Raising a lower bound with batches of operators: 8 electrons in 7 orbitals of [CH₃CH₂···H···H]⁻ with H1 2.38 Å from C2 and 0.78 Å from H9

The reacting complex [CH₃CH₂···H···H]⁻, with H1 2.38 Å from C2 and 0.78 Å from H9, in a straight line. Bond lengths in Å: C2–H4, C2–H5 1.09. We keep 8 electrons in 7 localized RHF/6-31G* orbitals, and freeze the other 12. Filled in the mean field: 1 = σ(C2–H4), 2 = σ(C2–H5), 3 = σ(H1–H9), 4 = sp(C2). Empty: 5 = σ*(C2–H4), 6 = σ*(C2–H5), 7 = σ*(H1–H9).

Let a_p and b_p remove an up and a down electron from orbital p, and E_pq = a_p†a_q + b_p†b_q. Then H = Σ h_pq E_pq + ½ Σ (pq|rs) (E_pq E_rs − δ_qr E_ps) is defined by these rounded integrals, with h_pq = h_qp and (pq|rs) = (qp|rs) = (rs|pq). Any others are set to zero. That can drop small repulsion integrals. With that and the rounding, this H is only a model of the active space. Energies are in millihartree.
h11 = −2920, h22 = −2920, h33 = −2109, h44 = −2631, h55 = −2142, h66 = −2142, h77 = −1559, h12 = −153, h13 = −1, h14 = −106, h15 = −347, h16 = −43, h17 = 10, h23 = −1, h24 = −106, h25 = −43, h26 = −347, h27 = 10, h34 = −65, h35 = −1, h36 = −1, h37 = −190, h45 = −20, h46 = −20, h47 = 195, h56 = −2, h57 = 3, h67 = 3
(11|11) = 676, (11|22) = 383, (11|33) = 166, (11|44) = 410, (11|55) = 627, (11|66) = 413, (11|77) = 196, (22|22) = 676, (22|33) = 166, (22|44) = 410, (22|55) = 413, (22|66) = 627, (22|77) = 196, (33|33) = 632, (33|44) = 233, (33|55) = 169, (33|66) = 169, (33|77) = 598, (44|44) = 545, (44|55) = 440, (44|66) = 440, (44|77) = 279, (55|55) = 634, (55|66) = 448, (55|77) = 203, (66|66) = 634, (66|77) = 203, (77|77) = 617
(12|12) = 14, (14|14) = 25, (15|15) = 152, (16|16) = 20, (24|24) = 25, (25|25) = 20, (26|26) = 152, (34|34) = 6, (37|37) = 158, (45|45) = 28, (46|46) = 28, (47|47) = 33, (56|56) = 26
(11|12) = 19, (11|14) = 8, (11|15) = −9, (11|16) = 6, (11|24) = −9, (11|25) = 33, (11|26) = 88, (11|37) = 27, (11|45) = 30, (11|46) = −21, (11|47) = −61, (11|56) = 10, (11|67) = 9, (22|12) = 19, (22|14) = −9, (22|15) = 88, (22|16) = 33, (22|24) = 8, (22|25) = 6, (22|26) = −9, (22|37) = 27, (22|45) = −21, (22|46) = 30, (22|47) = −61, (22|56) = 10, (22|57) = 9, (33|14) = 9, (33|15) = 13, (33|24) = 9, (33|26) = 13, (33|34) = −7, (33|37) = −9, (33|47) = 65, (44|14) = 29, (44|15) = 93, (44|16) = −6, (44|17) = −6, (44|24) = 29, (44|25) = −6, (44|26) = 93, (44|27) = −6, (44|34) = 12, (44|37) = 47, (44|45) = 7, (44|46) = 7, (44|47) = −69, (44|56) = −22, (55|12) = 14, (55|14) = 7, (55|15) = 11, (55|25) = 23, (55|26) = 104, (55|37) = 28, (55|45) = 21, (55|46) = −12, (55|47) = −69, (55|67) = 7, (66|12) = 14, (66|15) = 104, (66|16) = 23, (66|24) = 7, (66|26) = 11, (66|37) = 28, (66|45) = −12, (66|46) = 21, (66|47) = −69, (66|57) = 7, (77|14) = 12, (77|15) = 24, (77|17) = −6, (77|24) = 12, (77|26) = 24, (77|27) = −6, (77|37) = 31, (77|47) = 59, (77|56) = −7
(12|15) = 10, (12|16) = 14, (12|25) = 14, (12|26) = 10, (12|56) = 14, (14|15) = 12, (14|16) = −7, (14|17) = −7, (14|24) = 6, (14|45) = 20, (14|57) = −6, (15|16) = 6, (15|26) = 40, (15|45) = −7, (15|47) = −23, (15|56) = −6, (16|25) = 13, (16|56) = 19, (17|45) = −6, (24|25) = −7, (24|26) = 12, (24|27) = −7, (24|46) = 20, (24|67) = −6, (25|26) = 6, (25|56) = 19, (26|46) = −7, (26|47) = −23, (26|56) = −6, (27|46) = −6, (34|37) = 27, (45|46) = −6, (45|57) = −8, (46|67) = −8

E₀ is the lowest energy of this finite-basis H for 8 electrons with total spin 0. ⟨H⟩ is linear in the moments γ_pq = ⟨E_pq⟩ and Γ(pq|rs) = ⟨E_pq E_rs⟩ − δ_qr γ_ps, the spin-free one- and two-electron reduced density matrices (RDMs). As H is real, we can take the state to be real, with γ_pq = γ_qp and Γ(pq|rs) = Γ(rs|pq) = Γ(qp|sr). Minimizing ⟨H⟩ over all values of the moments that meet a chosen set of necessary conditions is a semidefinite program, and gives a lower bound (the variational 2-RDM method, or bootstrap).

Our operators are the excitations E_pq, the triplet excitations M_pq = √6 b_p†a_q, the singlet pairs S_pq = b_q a_p + b_p a_q, the triplet pairs T_pq = √6 a_q a_p, the hole pairs S† and T†, and c_p = √2 a_p and c†. The square roots only clear fractions. Averaging a state over all directions of its spin leaves γ and Γ unchanged, so we always do so, for trial states too. Then γ and Γ determine the averages of our operators' products, through ⟨a_p†a_q⟩ = γ_pq/2, ⟨a_p†b_r†b_s a_q⟩ = [2Γ(pq|rs) + Γ(ps|rq)]/6 and ⟨a_p†a_r†a_s a_q⟩ = [Γ(pq|rs) − Γ(ps|rq)]/6, and the same with a and b exchanged.

The N-representability conditions that we impose are:
- Sum rules, two for the number of electrons and one for the total spin: Σ γ_pp = 8, Σ_r Γ(pq|rr) = 7γ_pq and Σ_r Γ(pr|rq) = −2γ_pq.
- The square O†O has ⟨O†O⟩ ≥ 0 for every real combination O of the operators in a chosen basis, so that their moment matrix ⟨A†B⟩ is positive semidefinite. It has a block for each type of operator, and the constant 1 counts as type E. Complete blocks give the P (S, T), Q (S†, T†) and G (E, M) conditions.

For a cubic operator O, the three-body terms cancel in the anticommutator {O†, O} = O†O + OO†, which we take as its square. So ⟨{O†, O}⟩ ≥ 0 is one more condition on the same moments (Erdahl). Cubic operators in the basis get blocks of their own, with entries ⟨{A†, B}⟩. The blocks Ec and Ma hold the products E_pq c_r (spin 1/2) and M_pq a_r (spin 3/2), and if complete they give the T2 condition. Sc and Ta hold S_pq c_r (spin 1/2) and T_pq a_r (spin 3/2), and give T1. Not all are independent, as S_pq c_r + S_qr c_p + S_rp c_q = 0.

This H is small enough to diagonalize, so we do that first. To make a trial state, we take the main kets of the exact lowest state, and optimize and round their amplitudes. This trial state, which we don't normalize, gives an upper bound. In its kets, pq creates the singlet pair a_p†b_q† + a_q†b_p†, and pp creates a_p†b_p†.
ψ = 1000|11 22 33 44⟩ − 107|11 22 44 77⟩ − 86|11 33 44 66⟩ − 86|22 33 44 55⟩ − 19|11 22 33 77⟩ − 18|11 22 33 55⟩ − 18|11 22 33 66⟩ + 13|11 26 33 47⟩ + 13|15 22 33 47⟩ + 10|12 33 44 56⟩ − 9|11 24 33 66⟩ − 9|11 25 33 44⟩ + 9|11 44 66 77⟩ − 9|14 22 33 55⟩ − 9|16 22 33 44⟩ + 9|22 44 55 77⟩ − 8|11 33 44 55⟩ − 8|15 26 33 44⟩ − 8|22 33 44 66⟩ + 8|33 44 55 66⟩ + 5|11 22 33 47⟩ + 5|11 22 33 56⟩ − 5|11 22 34 77⟩ + 5|11 26 33 44⟩ + 5|11 27 33 46⟩ − 5|12 33 44 55⟩ − 5|12 33 44 66⟩ + 5|15 22 33 44⟩ + 5|17 22 33 45⟩ + 2|11 22 37 44⟩ + 2|11 22 55 77⟩ + 2|11 22 66 77⟩ − 2|11 26 33 77⟩ + 2|11 27 33 44⟩ − 2|11 33 44 56⟩ + 2|11 33 55 66⟩ + 2|11 33 66 77⟩ − 2|15 22 33 77⟩ − 2|15 33 47 66⟩ + 2|17 22 33 44⟩ − 2|22 33 44 56⟩ + 2|22 33 55 66⟩ + 2|22 33 55 77⟩ + |11 22 44 57⟩ + |11 22 44 67⟩ − |11 24 33 55⟩ + |11 24 66 77⟩ − |11 25 33 47⟩ + |11 25 44 77⟩ + |11 44 55 77⟩ − |12 44 56 77⟩ − |14 22 33 66⟩ + |14 22 55 77⟩ + |14 33 55 66⟩ + |15 26 44 77⟩ − |16 22 33 47⟩ + |16 22 44 77⟩ + |16 33 44 55⟩ + |22 44 66 77⟩ + |24 33 55 66⟩ + |25 33 44 66⟩ − |26 33 47 55⟩ − |44 55 66 77⟩
Its energy is U ≈ −11748.805, and its correlation energy, counted from its first ket, is 50. The orbitals hold 1.98, 1.98, 1.98, 2.00, 0.02, 0.02 and 0.02 electrons. By the gap we mean U minus the lower bound, and by a gain or loss a rise or fall of the lower bound. We also use E₀ to judge our progress and decide when to stop.

We start with every linear and quadratic operator in the basis. The bound is then −11751.447.

For a large molecule, one solve for each operator is too slow, so here we add batches of up to 7. A candidate is an operator or small group that would give its block a negative eigenvalue at the minimizer, and its square is that of the lowest eigenvector. In each round we shortlist up to 80 candidates, by cheap estimates that use ψ. Choices are made before rounding, and ties or very near ties are broken arbitrarily. Gains, losses and computed bounds follow from the rounded gaps, so a very small gain or loss shows as zero. Moments, matrix entries, weights and other diagnostics are each rounded from unrounded values, so they can disagree in the last digits, or show as zero when small. Numbers are computed in floating point unless they are called proved. Proved bounds are rounded outwards, and the windows between them come from the printed numbers, as do percentages. By the minimizer we mean the optimal moments, taken near their analytic centre if they aren't unique.

If a square averages to −v at the minimizer, forcing it up to zero should raise the bound by about kv²/2, where k is its stiffness. A new operator often gains more than that, since it allows other squares too. One extra solve gives the stiffness of every square: 1/k = gᵀ(∇²Φ)⁻¹g, where g is the gradient of that average with respect to the independent moments, and Φ = −μ Σ log det is the interior-point solver's barrier, summed over the blocks and scalar inequalities, at the central path's point with μ = gap/200.

Candidates can overlap, if they push the minimizer the same way. With C_ij = g_iᵀ(∇²Φ)⁻¹g_j, the overlap of two is C_ij/√(C_ii C_jj), and a batch's joint estimate is the maximum of w·v − wᵀCw/2 over weights w ≥ 0. We fill batches in several ways: by violation per operator, by estimate per operator, by whatever adds most to the joint estimate per operator, and by estimate within each of the two most promising blocks, if that gives a full batch that is new. To offset the factors √6, we divide the violations in blocks Ma and Ta by 1.5 before comparing them. We then solve again for each batch and keep the best. The gains of single candidates and pairs are shown only for comparison, and the pairs are mostly those with the lowest and highest overlaps.

The dual solution is a certificate: it writes ⟨H⟩ as the bound plus nonnegative terms, such as weighted squares. A term's slack is its value in ψ, so the slacks add up to the gap and show where the bound, or ψ, falls short. In a tight certificate, an operator's square can therefore have a large weight only if the operator nearly annihilates ψ. A certificate's split into squares isn't unique, so squares that we quote in different places can come from different splits.

Round 1. The gap is 2.642.
Terms with most slack, taking at most one from each block: the square of E12 − E21 + 0.9 E56 − 0.9 E65 + … with weight 27 has 0.5; the square of T26† − T15† − 0.11 T12† + 0.08 T45† + … with weight 79 has 0.34; the square of M44 + 0.49 M22 + 0.49 M11 + 0.36 M26 + … with weight 30 has 0.14.
The off-diagonal moments that lower the minimizer's energy most, relative to ψ, are Γ(11|47) = 0.030 (0.020 in ψ; coefficient −122 in ⟨H⟩, counting every term with this moment), Γ(22|47) = 0.030 (0.020 in ψ; coefficient −122 in ⟨H⟩) and Γ(15|15) = −0.176 (−0.170 in ψ; coefficient 152 in ⟨H⟩).
The candidates in any of the batches:
add | lowest eigenvector of the enlarged matrix | eigenvalue −v | eigenvector's square in ψ | k | kv²/2 | gain
E33c3, E37c7, E44c3, E77c3 | 0.7 E33c3 − 0.5 E77c3 − 0.4 E44c3 + 0.2 E37c7 | −0.0051 | 0.0011 | 8700 | 0.11 | 0.151
S33c4, S77c4 | S77c4 + 0.1 S33c4 | −0.010 | 0.0068 | 1300 | 0.065 | 0.079
S34c7 | S34c7 | −0.00077 | 0.0013 | 20000 | 0.006 | 0.012
S37c4 | S37c4 | −0.00075 | 0.0012 | 35000 | 0.010 | 0.014
S55c2, S56c1, S66c2 | 0.9 S56c1 − 0.4 S66c2 + 0.3 S55c2 | −0.0038 | 0.0017 | 18000 | 0.13 | 0.158
T15a6 | T15a6 | −0.0026 | 0.00020 | 4900 | 0.017 | 0.018
T25a6 | T25a6 | −0.0026 | 0.00020 | 4900 | 0.017 | 0.018
T34a7 | T34a7 | −0.0019 | 0.00034 | 22000 | 0.040 | 0.043
T45a7, T46a7 | 0.7 T45a7 − 0.7 T46a7 | −0.0035 | 0.0021 | 1100 | 0.007 | 0.014
Some pairs of them:
one | other | overlap | gain from both
E33c3, E37c7, E44c3, E77c3 | S33c4, S77c4 | 0.94 | 0.151
E33c3, E37c7, E44c3, E77c3 | T25a6 | 0.00 | 0.163
S37c4 | T34a7 | 0.85 | 0.043
T25a6 | T45a7, T46a7 | −0.18 | 0.039
The batches:
filled by | candidates | sum of estimates | joint estimate | gain
most violated | S33c4, S77c4; T15a6; T25a6; T34a7; T45a7, T46a7 | 0.146 | 0.13 | 0.162
highest estimates | S55c2, S56c1, S66c2; T34a7; S33c4, S77c4; T15a6 | 0.252 | 0.26 | 0.277
best joint estimate | S55c2, S56c1, S66c2; E33c3, E37c7, E44c3, E77c3 | 0.24 | 0.29 | 0.328
block Sc only | S55c2, S56c1, S66c2; S33c4, S77c4; S37c4; S34c7 | 0.211 | 0.22 | 0.291
We keep E33c3, E37c7, E44c3, E77c3, S55c2, S56c1 and S66c2. To see why E33c3 and E44c3 go together, note that E33c3|11 22 33 44⟩ = 0.5 E44c3|11 22 33 44⟩. So this ket of ψ is annihilated by E33c3 − 0.5 E44c3. Its square averages to 0.025 in ψ, against 2.0 for E33c3 alone. The new certificate has E44c3 in the square of E33c3 − 0.7 E77c3 − 0.49 E44c3 + 0.26 E37c7, with weight 29.

Round 2. The gap is 2.314.
The candidates in any of the batches:
add | eigenvector | −v | in ψ | k | kv²/2 | gain
E14c3, E57c3 | 0.9 E57c3 − 0.4 E14c3 + 0.05 E33c3 − 0.03 E44c3 + … | −0.0029 | 0.0022 | 4100 | 0.017 | 0.022
E27c3 | E27c3 − 0.08 E33c3 + 0.04 E44c3 + … | −0.0013 | 0.00013 | 5200 | 0.004 | 0.005
M23a7 | M23a7 | −0.0010 | 0.0011 | 4900 | 0.002 | 0.002
M71a5, M71a7, M74a5 | 0.8 M71a7 + 0.6 M71a5 − 0.3 M74a5 | −0.0030 | 0.0021 | 2700 | 0.012 | 0.016
M72a6, M72a7, M74a6 | 0.8 M72a7 + 0.6 M72a6 − 0.3 M74a6 | −0.0037 | 0.0021 | 2600 | 0.018 | 0.023
S11c2 | 0.8 S56c1 − 0.6 S66c2 + 0.3 S55c2 + 0.011 S11c2 | −0.00043 | 0.0029 | 97000 | 0.009 | 0.023
S12c6 | 0.7 S56c1 − 0.6 S66c2 + 0.3 S12c6 + 0.3 S55c2 | −0.00070 | 0.0023 | 38000 | 0.009 | 0.022
S17c5 | 0.7 S56c1 − 0.5 S17c5 − 0.4 S66c2 + 0.2 S55c2 | −0.0010 | 0.0020 | 10000 | 0.005 | 0.015
S22c5 | 0.8 S56c1 − 0.6 S66c2 + 0.3 S55c2 − 0.07 S22c5 | −0.00063 | 0.0022 | 130000 | 0.026 | 0.042
S25c1 | 0.6 S25c1 + 0.6 S56c1 − 0.5 S66c2 + 0.2 S55c2 | −0.0010 | 0.0029 | 17000 | 0.009 | 0.019
S44c1 | 0.8 S56c1 − 0.5 S66c2 + 0.3 S55c2 − 0.008 S44c1 | −0.00052 | 0.0023 | 130000 | 0.018 | 0.031
S44c2 | 0.9 S66c2 − 0.3 S56c1 − 0.2 S55c2 + 0.021 S44c2 | −0.0015 | 0.0022 | 20000 | 0.023 | 0.043
S66c4 | 0.7 S56c1 − 0.6 S66c2 + 0.3 S55c2 + 0.08 S66c4 | −0.00039 | 0.0023 | 120000 | 0.009 | 0.023
S66c5 | 0.7 S56c1 − 0.6 S66c2 + 0.3 S55c2 + 0.01 S66c5 | −0.00080 | 0.0020 | 130000 | 0.042 | 0.057
T34a7 | T34a7 | −0.0016 | 0.00034 | 19000 | 0.024 | 0.026
Some pairs of them:
one | other | overlap | gain from both
E27c3 | M72a6, M72a7, M74a6 | −0.27 | 0.039
M72a6, M72a7, M74a6 | S25c1 | −0.01 | 0.042
S12c6 | S22c5 | 0.58 | 0.042
S22c5 | S66c5 | 0.80 | 0.060
The batches:
filled by | candidates | sum of estimates | joint estimate | gain
most violated | S44c2; E14c3, E57c3; E27c3; T34a7; S25c1; S17c5 | 0.082 | 0.073 | 0.115
highest estimates | S66c5; S22c5; T34a7; S44c2; S44c1; S12c6; S11c2 | 0.151 | 0.077 | 0.182
best joint estimate | S66c5; T34a7; S25c1; S44c2; M72a6, M72a7, M74a6 | 0.116 | 0.11 | 0.181
block Sc only | S66c5; S22c5; S44c2; S44c1; S12c6; S11c2; S66c4 | 0.136 | 0.059 | 0.198
block Ma only | M72a6, M72a7, M74a6; M71a5, M71a7, M74a5; M23a7 | 0.032 | 0.041 | 0.047
We keep S11c2, S12c6, S22c5, S44c1, S44c2, S66c4 and S66c5.

Round 3. The gap is 2.116.
Slack in each block or other part of the certificate, leaving out any that rounds to zero: E 0.81, M 0.39, S 0.14, S† 0.24, T† 0.33, Ec 0.06, Sc 0.15.
The candidates in any of the batches:
add | eigenvector | −v | in ψ | k | kv²/2 | gain
E14c3, E56c3, E57c3 | 0.9 E57c3 − 0.4 E14c3 + 0.2 E56c3 + 0.2 E33c3 + … | −0.0043 | 0.0031 | 4300 | 0.040 | 0.066
E14c3, E57c3 | 0.9 E57c3 − 0.4 E14c3 + 0.04 E33c3 + … | −0.0031 | 0.0021 | 4800 | 0.023 | 0.033
E27c3 | E27c3 − 0.08 E33c3 + 0.04 E44c3 + 0.03 E77c3 + … | −0.0019 | 0.00013 | 5400 | 0.010 | 0.012
M23a7 | M23a7 | −0.0022 | 0.0011 | 4800 | 0.012 | 0.011
M61a6, M62a5 | M61a6 + 0.3 M62a5 | −0.0018 | 0.0019 | 9100 | 0.015 | 0.015
M61a6, M62a5, M71a5 | 0.9 M61a6 − 0.4 M71a5 + 0.3 M62a5 | −0.0034 | 0.0023 | 4600 | 0.027 | 0.028
M72a6, M72a7, M74a6 | 0.8 M72a7 + 0.6 M72a6 − 0.3 M74a6 | −0.0042 | 0.0021 | 2600 | 0.023 | 0.030
S11c6, S12c5 | 0.9 S12c5 − 0.4 S66c2 + 0.2 S11c6 − 0.1 S22c5 + … | −0.0028 | 0.0025 | 10000 | 0.039 | 0.042
S15c2 | 0.8 S66c2 + 0.4 S15c2 − 0.4 S56c1 − 0.2 S55c2 + … | −0.0015 | 0.0016 | 7600 | 0.009 | 0.020
S15c6 | 0.8 S66c2 − 0.5 S15c6 − 0.3 S12c6 − 0.09 S22c5 + … | −0.0011 | 0.0017 | 25000 | 0.015 | 0.037
S16c5 | 0.8 S66c2 + 0.5 S16c5 − 0.3 S12c6 − 0.08 S66c4 + … | −0.0011 | 0.00090 | 34000 | 0.021 | 0.037
S25c1 | 0.8 S25c1 − 0.5 S66c2 + 0.3 S56c1 + 0.1 S55c2 + … | −0.0024 | 0.0019 | 11000 | 0.032 | 0.040
S36c7 | S36c7 + … | −0.0019 | 0.00058 | 5100 | 0.009 | 0.011
S55c1 | 0.8 S55c1 − 0.5 S12c6 + 0.2 S66c2 − 0.1 S22c5 + … | −0.0013 | 0.0028 | 17000 | 0.014 | 0.019
T34a7 | T34a7 | −0.0012 | 0.00034 | 20000 | 0.014 | 0.016
Some pairs of them:
one | other | overlap | gain from both
M23a7 | S36c7 | 0.65 | 0.013
M61a6, M62a5 | S16c5 | −0.43 | 0.092
S15c6 | S16c5 | 0.93 | 0.037
S36c7 | T34a7 | −0.20 | 0.032
The batches:
filled by | candidates | sum of estimates | joint estimate | gain
most violated | S25c1; S36c7; E27c3; E14c3, E57c3; M23a7; S15c2 | 0.095 | 0.070 | 0.088
highest estimates | S25c1; S16c5; S11c6, S12c5; S15c6; S55c1; T34a7 | 0.135 | 0.11 | 0.191
best joint estimate | S25c1; S16c5; E14c3, E56c3, E57c3; M61a6, M62a5 | 0.108 | 0.17 | 0.243
block Sc only | S25c1; S16c5; S11c6, S12c5; S15c6; S55c1; S36c7 | 0.130 | 0.11 | 0.194
block Ma only | M23a7; M61a6, M62a5, M71a5; M72a6, M72a7, M74a6 | 0.062 | 0.055 | 0.054
We keep E14c3, E56c3, E57c3, M61a6, M62a5, S16c5 and S25c1. Since E56c3 takes an electron from the nearly empty σ*(C2–H5), and its adjoint takes an electron from the nearly empty σ*(C2–H4), both nearly annihilate ψ, and its square averages to only 0.036 there. The new certificate has E56c3 in the square of E57c3 + 0.79 E33c3 − 0.41 E14c3 − 0.38 E77c3 + 0.17 E56c3 + …, with weight 18, and its cross terms with E56c3 supply −4.6 of the coefficient −14 of Γ(56|77) in ⟨H⟩.

Round 4. The gap is 1.873.
Off the diagonal, the energy is lowered most by Γ(11|47) = 0.031 (0.020 in ψ; coefficient −122 in ⟨H⟩), Γ(22|47) = 0.031 (0.020 in ψ; coefficient −122 in ⟨H⟩), Γ(44|47) = 0.017 (0.010 in ψ; coefficient −138 in ⟨H⟩) and Γ(45|45) = −0.057 (−0.036 in ψ; coefficient 28 in ⟨H⟩).
The candidates in any of the batches:
add | eigenvector | −v | in ψ | k | kv²/2 | gain
E17c3 | 0.9 E17c3 − 0.3 E33c3 + 0.2 E57c3 + 0.2 E77c3 + … | −0.0010 | 0.00044 | 7900 | 0.004 | 0.007
E23c7 | 0.9 E23c7 + 0.5 E57c3 − 0.2 E14c3 + 0.09 E56c3 + … | −0.0014 | 0.0012 | 6800 | 0.007 | 0.010
E27c3 | 0.9 E27c3 − 0.3 E57c3 − 0.1 E56c3 + 0.08 E14c3 + … | −0.0024 | 0.00059 | 3800 | 0.011 | 0.014
M21a2 | 0.9 M61a6 + 0.3 M21a2 + 0.2 M62a5 | −0.00029 | 0.0013 | 91000 | 0.004 | 0.011
M41a4 | 0.9 M61a6 − 0.4 M41a4 + 0.2 M62a5 | −0.00059 | 0.0017 | 33000 | 0.006 | 0.013
M51a5 | 0.8 M51a5 − 0.6 M61a6 − 0.3 M62a5 | −0.0021 | 0.0019 | 9000 | 0.020 | 0.023
M51a6, M62a6, M74a6 | 0.9 M62a6 − 0.3 M61a6 − 0.1 M51a6 + 0.1 M74a6 + … | −0.0019 | 0.0015 | 21000 | 0.038 | 0.042
M71a5 | 0.8 M61a6 − 0.5 M71a5 + 0.2 M62a5 | −0.0025 | 0.0025 | 3400 | 0.011 | 0.017
S11c5, S44c5 | 0.9 S11c5 − 0.3 S44c5 + 0.2 S25c1 + 0.1 S12c6 + … | −0.0027 | 0.0015 | 5700 | 0.021 | 0.026
S14c5 | 0.5 S14c5 + 0.5 S56c1 − 0.5 S16c5 − 0.4 S66c2 + … | −0.0014 | 0.0016 | 10000 | 0.010 | 0.028
S22c1 | 0.9 S25c1 + 0.3 S56c1 + 0.2 S66c2 + 0.011 S22c1 + … | −0.00088 | 0.0022 | 27000 | 0.010 | 0.021
S45c1 | 0.7 S45c1 − 0.4 S25c1 − 0.4 S56c1 + 0.3 S16c5 + … | −0.0017 | 0.0017 | 7600 | 0.011 | 0.022
S46c2 | 0.7 S66c2 + 0.7 S46c2 + 0.2 S16c5 + 0.09 S25c1 + … | −0.0019 | 0.0012 | 5500 | 0.010 | 0.012
S55c1 | 0.8 S55c1 + 0.6 S25c1 − 0.2 S12c6 − 0.06 S56c1 + … | −0.0024 | 0.0033 | 6200 | 0.018 | 0.024
T35a7, T36a7 | 0.8 T36a7 + 0.5 T35a7 | −0.0041 | 0.00039 | 3500 | 0.029 | 0.028
Some pairs of them:
one | other | overlap | gain from both
E17c3 | E27c3 | −0.31 | 0.023
E23c7 | E27c3 | 0.34 | 0.019
M21a2 | M41a4 | 0.43 | 0.016
S14c5 | S45c1 | 0.44 | 0.034
The batches:
filled by | candidates | sum of estimates | joint estimate | gain
most violated | S55c1; E27c3; S46c2; S45c1; M71a5; E23c7; S14c5 | 0.078 | 0.062 | 0.117
highest estimates | M51a5; S55c1; T35a7, T36a7; M51a6, M62a6, M74a6 | 0.105 | 0.082 | 0.109
best joint estimate | M51a5; S55c1; S45c1; M51a6, M62a6, M74a6; E17c3 | 0.091 | 0.093 | 0.135
block Ma only | M51a5; M51a6, M62a6, M74a6; M71a5; M41a4; M21a2 | 0.079 | 0.065 | 0.104
block Sc only | S55c1; S45c1; S11c5, S44c5; S22c1; S46c2; S14c5 | 0.080 | 0.063 | 0.162
We keep S11c5, S14c5, S22c1, S44c5, S45c1, S46c2 and S55c1.

Round 5. The gap is 1.711.
Terms with most slack: the square of E47 − 0.73 E42 − 0.53 E26 + 0.74 + … with weight 42 has 0.14; the square of T15† − 0.52 T26† − 0.24 T46† + 0.19 T12† + … with weight 37 has 0.10.
The candidates in any of the batches:
add | eigenvector | −v | in ψ | k | kv²/2 | gain
E24c3, E65c3, E67c3 | 0.9 E67c3 − 0.4 E24c3 + 0.2 E65c3 − 0.1 E57c3 + … | −0.0041 | 0.0037 | 4700 | 0.040 | 0.059
E27c3 | E27c3 − 0.1 E33c3 − 0.06 E57c3 − 0.05 E56c3 + … | −0.0015 | 0.00024 | 4800 | 0.005 | 0.007
E41c3 | 0.9 E57c3 − 0.4 E14c3 + 0.2 E41c3 + 0.1 E33c3 + … | −0.00050 | 0.0024 | 40000 | 0.005 | 0.011
E54c3 | 0.9 E57c3 − 0.4 E14c3 + 0.09 E56c3 − 0.009 E54c3 + … | −0.00032 | 0.0024 | 78000 | 0.004 | 0.008
E55c3 | 0.9 E57c3 − 0.4 E14c3 + 0.2 E33c3 + 0.07 E55c3 + … | −0.00033 | 0.0025 | 63000 | 0.003 | 0.007
M21a2 | 0.9 M61a6 + 0.3 M21a2 + 0.2 M62a5 | −0.00031 | 0.0012 | 110000 | 0.005 | 0.012
M51a6, M62a6, M74a6 | 0.9 M62a6 − 0.3 M61a6 + 0.1 M74a6 − 0.1 M51a6 + … | −0.0022 | 0.0014 | 23000 | 0.056 | 0.062
M71a5 | 0.8 M61a6 − 0.5 M71a5 + 0.2 M62a5 | −0.0024 | 0.0024 | 3400 | 0.010 | 0.019
M71a5, M71a7, M74a5 | 0.7 M71a5 + 0.6 M71a7 − 0.4 M61a6 − 0.2 M74a5 + … | −0.0056 | 0.0025 | 2100 | 0.033 | 0.036
S16c2 | 0.6 S16c2 + 0.5 S11c5 + 0.3 S66c2 − 0.3 S25c1 + … | −0.0014 | 0.0017 | 17000 | 0.017 | 0.023
S26c1 | 0.5 S26c1 − 0.5 S11c5 + 0.3 S12c6 + 0.3 S25c1 + … | −0.0010 | 0.0011 | 25000 | 0.013 | 0.023
S67c2 | 0.8 S67c2 + 0.5 S25c1 + 0.3 S66c2 − 0.2 S56c1 + … | −0.0014 | 0.0020 | 3100 | 0.003 | 0.005
Some pairs of them:
one | other | overlap | gain from both
E24c3, E65c3, E67c3 | E27c3 | −0.23 | 0.081
E27c3 | E41c3 | 0.00 | 0.019
E54c3 | E55c3 | 0.63 | 0.016
S16c2 | S26c1 | 0.89 | 0.023
The batches:
filled by | candidates | sum of estimates | joint estimate | gain
most violated | M71a5; E27c3; S67c2; E24c3, E65c3, E67c3; S16c2 | 0.075 | 0.078 | 0.122
highest estimates | M51a6, M62a6, M74a6; S16c2; E24c3, E65c3, E67c3 | 0.113 | 0.11 | 0.145
best joint estimate | M51a6, M62a6, M74a6; S26c1; E24c3, E65c3, E67c3 | 0.109 | 0.12 | 0.145
block Ma only | M51a6, M62a6, M74a6; M71a5, M71a7, M74a5; M21a2 | 0.094 | 0.085 | 0.092
block Ec only | E24c3, E65c3, E67c3; E27c3; E41c3; E54c3; E55c3 | 0.057 | 0.061 | 0.108
We keep E24c3, E65c3, E67c3, M51a6, M62a6, M74a6 and S16c2. Since E65c3 takes an electron from the nearly empty σ*(C2–H4), and its adjoint takes an electron from the nearly empty σ*(C2–H5), both nearly annihilate ψ, and its square averages to only 0.036 there. The new certificate has E65c3 in the square of E67c3 + 0.77 E33c3 − 0.42 E24c3 − 0.35 E77c3 + 0.13 E65c3 + …, with weight 15, and its cross terms with E65c3 supply −2.7 of the coefficient −14 of Γ(56|77) in ⟨H⟩.

Round 6. The gap is 1.566.
The candidates in any of the batches:
add | eigenvector | −v | in ψ | k | kv²/2 | gain
E17c3 | 0.9 E17c3 − 0.3 E57c3 − 0.1 E67c3 + 0.1 E14c3 + … | −0.0012 | 0.00041 | 7300 | 0.005 | 0.006
E27c3 | 0.9 E27c3 + 0.3 E67c3 − 0.2 E24c3 − 0.08 E57c3 + … | −0.0013 | 0.00051 | 7100 | 0.006 | 0.009
E54c3 | 0.9 E57c3 − 0.3 E14c3 − 0.3 E67c3 − 0.01 E54c3 + … | −0.00040 | 0.0022 | 110000 | 0.009 | 0.013
M11a2 | 0.9 M62a6 − 0.4 M11a2 + 0.2 M61a6 − 0.2 M51a6 + … | −0.00046 | 0.00090 | 61000 | 0.006 | 0.015
M21a6 | M62a6 − 0.1 M51a6 + 0.1 M61a6 − 0.07 M21a6 + … | −0.00046 | 0.00086 | 75000 | 0.008 | 0.019
M22a5, M61a5 | 0.8 M62a6 − 0.6 M61a5 + 0.2 M22a5 − 0.2 M51a6 + … | −0.0010 | 0.0014 | 45000 | 0.023 | 0.034
M41a4 | 0.9 M61a6 − 0.4 M41a4 + 0.2 M62a5 + 0.06 M62a6 + … | −0.00071 | 0.0016 | 31000 | 0.008 | 0.011
M51a5 | 0.7 M61a6 − 0.6 M51a5 + 0.3 M62a5 + 0.05 M62a6 + … | −0.00078 | 0.0017 | 17000 | 0.005 | 0.008
M61a2 | 0.9 M62a6 + 0.3 M61a6 − 0.1 M51a6 − 0.011 M61a2 + … | −0.00075 | 0.00067 | 56000 | 0.016 | 0.029
S12c5 | 0.6 S11c5 + 0.5 S55c1 − 0.4 S12c5 + 0.2 S16c2 + … | −0.00075 | 0.0014 | 39000 | 0.011 | 0.022
S15c2, S22c6, S44c6 | 0.7 S22c6 − 0.4 S12c6 − 0.3 S15c2 + 0.3 S66c2 + … | −0.0022 | 0.0014 | 15000 | 0.036 | 0.087
S17c5 | 0.6 S56c1 − 0.5 S17c5 − 0.4 S11c5 + 0.2 S55c2 + … | −0.0010 | 0.0012 | 4700 | 0.002 | 0.005
S25c4 | 0.9 S25c1 − 0.3 S45c1 + 0.2 S66c2 − 0.2 S25c4 + … | −0.00069 | 0.0015 | 60000 | 0.014 | 0.021
S46c1 | 0.6 S56c1 − 0.4 S45c1 + 0.3 S12c6 + 0.2 S46c1 + … | −0.00091 | 0.0015 | 27000 | 0.011 | 0.024
S46c7 | 0.7 S46c7 − 0.6 S66c2 − 0.3 S16c5 − 0.1 S14c5 + … | −0.0010 | 0.0014 | 5800 | 0.003 | 0.008
S55c6 | 0.7 S55c1 + 0.4 S11c5 − 0.3 S25c1 − 0.012 S55c6 + … | −0.00084 | 0.0014 | 31000 | 0.011 | 0.021
S67c2 | 0.6 S25c1 + 0.6 S67c2 − 0.5 S46c2 − 0.2 S45c1 + … | −0.0011 | 0.0019 | 5100 | 0.003 | 0.007
Some pairs of them:
one | other | overlap | gain from both
E17c3 | E27c3 | −0.31 | 0.019
M11a2 | M41a4 | 0.64 | 0.019
M11a2 | M61a2 | 0.62 | 0.038
M21a6 | M61a2 | 0.91 | 0.030
The batches:
filled by | candidates | sum of estimates | joint estimate | gain
most violated | E27c3; E17c3; S67c2; S46c7; S17c5; S46c1; S55c6 | 0.041 | 0.045 | 0.103
highest estimates | M61a2; S25c4; S15c2, S22c6, S44c6; M22a5, M61a5 | 0.089 | 0.065 | 0.170
best joint estimate | M61a2; S25c4; S46c1; S12c5; E54c3; E17c3; E27c3 | 0.072 | 0.078 | 0.139
block Sc only | S25c4; S15c2, S22c6, S44c6; S55c6; S12c5; S46c1 | 0.083 | 0.068 | 0.141
block Ma only | M61a2; M22a5, M61a5; M21a6; M41a4; M11a2; M51a5 | 0.066 | 0.031 | 0.126
We keep M22a5, M61a2, M61a5, S15c2, S22c6, S25c4 and S44c6.

Round 7. The gap is 1.396.
The candidates in any of the batches:
add | eigenvector | −v | in ψ | k | kv²/2 | gain
E17c3 | E17c3 − 0.2 E57c3 + 0.1 E67c3 + 0.07 E14c3 + … | −0.0016 | 0.00033 | 7000 | 0.009 | 0.009
E53c7 | 0.8 E67c3 + 0.4 E53c7 − 0.3 E24c3 − 0.2 E57c3 + … | −0.00045 | 0.0024 | 34000 | 0.003 | 0.007
E54c3 | 0.9 E57c3 − 0.3 E14c3 − 0.3 E67c3 − 0.01 E54c3 + … | −0.00042 | 0.0021 | 130000 | 0.011 | 0.015
E63c7 | 0.8 E57c3 + 0.3 E63c7 − 0.3 E14c3 + 0.2 E67c3 + … | −0.00037 | 0.0020 | 55000 | 0.004 | 0.008
E64c3 | 0.9 E67c3 − 0.3 E24c3 − 0.3 E57c3 − 0.011 E64c3 + … | −0.00043 | 0.0021 | 90000 | 0.008 | 0.012
E74c7 | 0.8 E33c3 − 0.5 E77c3 − 0.4 E44c3 − 0.06 E74c7 + … | −0.00011 | 0.0011 | 510000 | 0.003 | 0.007
E77c4 | 0.8 E33c3 − 0.5 E77c3 − 0.4 E44c3 + 0.04 E77c4 + … | −0.00012 | 0.0011 | 490000 | 0.004 | 0.008
M42a4 | 0.8 M62a6 − 0.4 M42a4 − 0.4 M61a5 − 0.2 M51a6 + … | −0.00037 | 0.00075 | 75000 | 0.005 | 0.012
M51a5 | 0.8 M51a5 − 0.5 M61a5 + 0.4 M62a6 − 0.1 M51a6 + … | −0.00075 | 0.0010 | 30000 | 0.008 | 0.016
S11c4 | 0.9 S55c1 − 0.2 S12c6 + 0.2 S11c5 + 0.009 S11c4 + … | −0.00049 | 0.0012 | 54000 | 0.006 | 0.014
S17c5 | 0.7 S17c5 − 0.5 S56c1 + 0.4 S11c5 + 0.3 S16c5 + … | −0.0019 | 0.0012 | 2400 | 0.004 | 0.007
S24c5 | 0.5 S56c1 + 0.4 S46c2 − 0.4 S66c2 + 0.1 S24c5 + … | −0.00038 | 0.00077 | 110000 | 0.008 | 0.014
S25c6 | 0.7 S25c6 + 0.4 S22c6 − 0.3 S11c5 − 0.3 S16c5 + … | −0.0011 | 0.00086 | 11000 | 0.007 | 0.009
S26c5 | 0.4 S46c2 − 0.4 S26c5 − 0.4 S16c5 − 0.3 S11c5 + … | −0.00074 | 0.0010 | 28000 | 0.008 | 0.018
S45c2 | 0.5 S56c1 + 0.4 S46c2 − 0.4 S66c2 − 0.1 S45c2 + … | −0.00038 | 0.00078 | 100000 | 0.007 | 0.014
S45c6 | 0.5 S55c1 − 0.4 S22c6 + 0.4 S45c6 + 0.4 S11c5 + … | −0.00070 | 0.0015 | 32000 | 0.008 | 0.017
S46c1 | 0.6 S56c1 + 0.4 S25c1 − 0.3 S45c1 + 0.2 S46c1 + … | −0.00075 | 0.0013 | 32000 | 0.009 | 0.021
S46c7 | 0.6 S46c7 − 0.6 S66c2 − 0.3 S16c5 − 0.2 S22c6 + … | −0.0010 | 0.0013 | 6500 | 0.003 | 0.008
S47c5 | 0.8 S11c5 + 0.4 S47c5 + 0.2 S16c5 − 0.2 S44c5 + … | −0.00081 | 0.0015 | 8400 | 0.003 | 0.007
S57c1 | 0.7 S56c1 + 0.4 S57c1 − 0.3 S16c5 − 0.2 S45c1 + … | −0.0011 | 0.0012 | 3200 | 0.002 | 0.005
S67c2 | 0.6 S25c1 + 0.5 S67c2 − 0.3 S15c2 − 0.3 S16c2 + … | −0.0011 | 0.0023 | 1500 | 0.001 | 0.002
S77c5 | 0.8 S11c5 − 0.3 S44c5 − 0.2 S22c6 − 0.01 S77c5 + … | −0.00062 | 0.0012 | 45000 | 0.009 | 0.020
Some pairs of them:
one | other | overlap | gain from both
E74c7 | E77c4 | 0.99 | 0.008
M51a5 | S11c4 | −0.27 | 0.038
S17c5 | S45c6 | 0.01 | 0.023
S24c5 | S45c2 | 1.00 | 0.014
The batches:
filled by | candidates | sum of estimates | joint estimate | gain
most violated | S17c5; E17c3; S67c2; S57c1; S25c6; S46c7; S47c5 | 0.029 | 0.025 | 0.054
highest estimates | E54c3; S46c1; E17c3; S77c5; M51a5; E64c3; S45c6 | 0.062 | 0.049 | 0.098
best joint estimate | E54c3; E17c3; S45c6; M51a5; S11c4; M42a4; S25c6 | 0.054 | 0.058 | 0.103
block Sc only | S46c1; S77c5; S45c6; S24c5; S26c5; S45c2; S11c4 | 0.055 | 0.029 | 0.095
block Ec only | E54c3; E17c3; E64c3; E63c7; E77c4; E53c7; E74c7 | 0.042 | 0.028 | 0.054
We keep E17c3, E54c3, M42a4, M51a5, S11c4, S25c6 and S45c6.

Round 8. The gap is 1.293.
Off the diagonal, the energy is lowered most by Γ(11|47) = 0.030 (0.020 in ψ; coefficient −122 in ⟨H⟩), Γ(22|47) = 0.030 (0.020 in ψ; coefficient −122 in ⟨H⟩) and Γ(44|47) = 0.016 (0.010 in ψ; coefficient −138 in ⟨H⟩).
The candidates in any of the batches:
add | eigenvector | −v | in ψ | k | kv²/2 | gain
E27c3 | 0.9 E27c3 − 0.2 E17c3 + 0.2 E67c3 − 0.1 E24c3 + … | −0.0014 | 0.00033 | 7900 | 0.008 | 0.013
E43c3 | 0.8 E33c3 − 0.4 E77c3 − 0.4 E44c3 + 0.07 E43c3 + … | −0.00011 | 0.00088 | 560000 | 0.003 | 0.008
E57c4 | 0.9 E57c3 − 0.3 E14c3 + 0.2 E67c3 − 0.07 E57c4 + … | −0.00023 | 0.0019 | 120000 | 0.003 | 0.007
E64c3 | 0.9 E67c3 − 0.3 E57c3 − 0.3 E24c3 − 0.009 E64c3 + … | −0.00034 | 0.0020 | 98000 | 0.006 | 0.010
E67c4 | 0.9 E67c3 − 0.3 E24c3 + 0.2 E57c3 − 0.08 E67c4 + … | −0.00031 | 0.0019 | 69000 | 0.003 | 0.008
E74c7 | 0.8 E33c3 − 0.4 E77c3 − 0.4 E44c3 − 0.06 E74c7 + … | −0.00012 | 0.0011 | 560000 | 0.004 | 0.008
E77c4 | 0.8 E33c3 − 0.4 E77c3 − 0.4 E44c3 + 0.04 E77c4 + … | −0.00012 | 0.0010 | 550000 | 0.004 | 0.009
M41a4 | 0.8 M51a5 − 0.5 M41a4 − 0.2 M61a5 + 0.2 M42a4 + … | −0.00076 | 0.0012 | 34000 | 0.010 | 0.018
M45a7 | 0.9 M51a5 − 0.3 M61a5 − 0.2 M62a5 − 0.008 M45a7 + … | −0.00033 | 0.0010 | 65000 | 0.004 | 0.008
M51a2 | 0.9 M51a5 − 0.2 M61a5 − 0.2 M62a5 + 0.009 M51a2 + … | −0.00050 | 0.00066 | 59000 | 0.007 | 0.015
M52a5 | 0.7 M52a5 − 0.4 M42a4 + 0.4 M61a5 + 0.2 M51a6 + … | −0.00069 | 0.0011 | 23000 | 0.005 | 0.007
M52a6 | 0.8 M62a6 − 0.4 M52a6 − 0.3 M61a5 + 0.2 M51a5 + … | −0.00047 | 0.00063 | 66000 | 0.007 | 0.021
M71a7 | 0.9 M51a5 + 0.4 M71a7 − 0.3 M61a5 + 0.1 M61a6 + … | −0.00067 | 0.00083 | 58000 | 0.013 | 0.018
M74a5 | M51a5 − 0.2 M61a5 − 0.2 M62a5 + 0.1 M74a5 + … | −0.00050 | 0.0010 | 56000 | 0.007 | 0.012
S17c5 | 0.6 S17c5 − 0.5 S56c1 + 0.4 S11c5 + 0.4 S16c5 + … | −0.00089 | 0.0010 | 3000 | 0.001 | 0.003
S22c4 | 0.6 S66c2 − 0.5 S56c1 + 0.4 S55c1 + 0.025 S22c4 + … | −0.00043 | 0.0010 | 51000 | 0.005 | 0.014
S24c6 | 0.6 S25c6 − 0.5 S24c6 + 0.3 S66c2 + 0.3 S12c6 + … | −0.0011 | 0.0013 | 13000 | 0.008 | 0.013
S45c7, S46c7 | 0.7 S45c7 − 0.5 S46c7 + 0.3 S66c2 − 0.3 S55c1 + … | −0.0016 | 0.0019 | 6100 | 0.008 | 0.027
S57c1 | 0.5 S57c1 + 0.5 S56c1 − 0.4 S16c5 − 0.3 S45c1 + … | −0.0010 | 0.0010 | 3100 | 0.002 | 0.004
S67c2 | 0.5 S67c2 − 0.4 S25c6 − 0.4 S16c2 − 0.4 S15c2 + … | −0.00095 | 0.0018 | 2400 | 0.001 | 0.003
S77c5 | 0.8 S11c5 − 0.3 S22c6 − 0.2 S44c5 − 0.009 S77c5 + … | −0.00046 | 0.0011 | 43000 | 0.005 | 0.017
Some pairs of them:
one | other | overlap | gain from both
E27c3 | E77c4 | −0.03 | 0.022
E27c3 | S24c6 | −0.16 | 0.031
E74c7 | E77c4 | 0.99 | 0.009
M45a7 | M74a5 | 0.93 | 0.017
The batches:
filled by | candidates | sum of estimates | joint estimate | gain
most violated | E27c3; S24c6; S57c1; S67c2; S17c5; S45c7, S46c7 | 0.028 | 0.026 | 0.078
highest estimates | M71a7; M41a4; E27c3; M52a6; M51a2; M74a5; S24c6 | 0.060 | 0.040 | 0.106
best joint estimate | M71a7; E27c3; S24c6; E64c3; M52a6; S77c5; S22c4 | 0.052 | 0.052 | 0.111
block Ma only | M71a7; M41a4; M52a6; M51a2; M74a5; M52a5; M45a7 | 0.053 | 0.025 | 0.091
block Ec only | E27c3; E64c3; E77c4; E74c7; E43c3; E57c4; E67c4 | 0.031 | 0.022 | 0.052
We keep E27c3, E64c3, M52a6, M71a7, S22c4, S24c6 and S77c5.

With 56 operators added, the bound is −11749.987 and the gap is 1.182. We stop here to keep the program small.

To judge what completing one block would gain, we can add up kv²/2 over the negative eigenvectors that it would have at the last minimizer:
block | lowest eigenvalue | Σ kv²/2 | gain
Ma | −0.0052 | 0.50 | 0.692
Sc | −0.0057 | 0.19 | 0.548
Ta | −0.0028 | 0.024 | 0.043
Completing every cubic block would leave a gap of 0.099.

Call an orbital full if it holds over 1.5 electrons in ψ, empty if under 0.5, and otherwise half-full. This is what the bound loses when a whole class of operators is taken out of the basis, leaving aside the constant and any linear operators:
block | takes electrons from | puts them into | operators | loss
Ec | full, full | full | 4 | 0.520
Ec | empty, full | full | 2 | 0.029
Ec | empty, empty | full | 1 | 0.328
Ec | full, full | empty | 2 | 0.028
Ec | empty, full | empty | 5 | 0.473
Ma | empty, full | full | 1 | 0.002
Ma | full, full | full | 1 | 0.003
Ma | empty, full | empty | 9 | 0.145
Ma | full, full | empty | 1 | 0.047
Sc | full, full, full | – | 6 | 0.317
Sc | empty, full, full | – | 14 | 0.323
Sc | empty, empty, full | – | 8 | 0.619
Sc | empty, empty, empty | – | 2 | 0.114

The sum-of-squares certificate for the conditions that we chose, rounded to rational numbers and verified in exact arithmetic, proves E₀ ≥ −11749.988. These are some of its main squares:
weight | operator | slack
456 | E15 − 0.12 E33 − 0.1 E77 + 0.28 + … | 0.07
448 | E26 − 0.11 E33 + 0.09 E62 + 0.24 + … | 0.07
67 | S66c2 − 0.57 S56c1 + 0.35 S55c1 + 0.34 S16c5 + … | 0.04
63 | M62a6 − 0.42 M61a5 − 0.22 M52a6 − 0.17 M51a6 + … | 0.04
51 | E33c3 − 0.53 E77c3 − 0.49 E44c3 + 0.22 E37c7 + … | 0.07
30 | S55c1 + 0.63 S11c5 + 0.47 S25c1 + 0.36 S15c2 + … | 0.06
Note that (E77c3)†|11 22 44 77⟩ = −2 (E37c7)†|11 22 33 44⟩. These kets have amplitudes −107 and 1000 in ψ, so they cancel in the adjoint of E77c3 − 0.21 E37c7. Its square averages to 0.0066 in ψ, against 0.10 for E77c3 alone.

With the trial state, we have proved −11749.988 ≤ E₀ ≤ −11748.805, a window of 1.183, or 2.4% of ψ's correlation energy. Our earlier diagonalization gave E₀ ≈ −11748.886, so the lower bound is off by 1.102 and the upper by 0.081.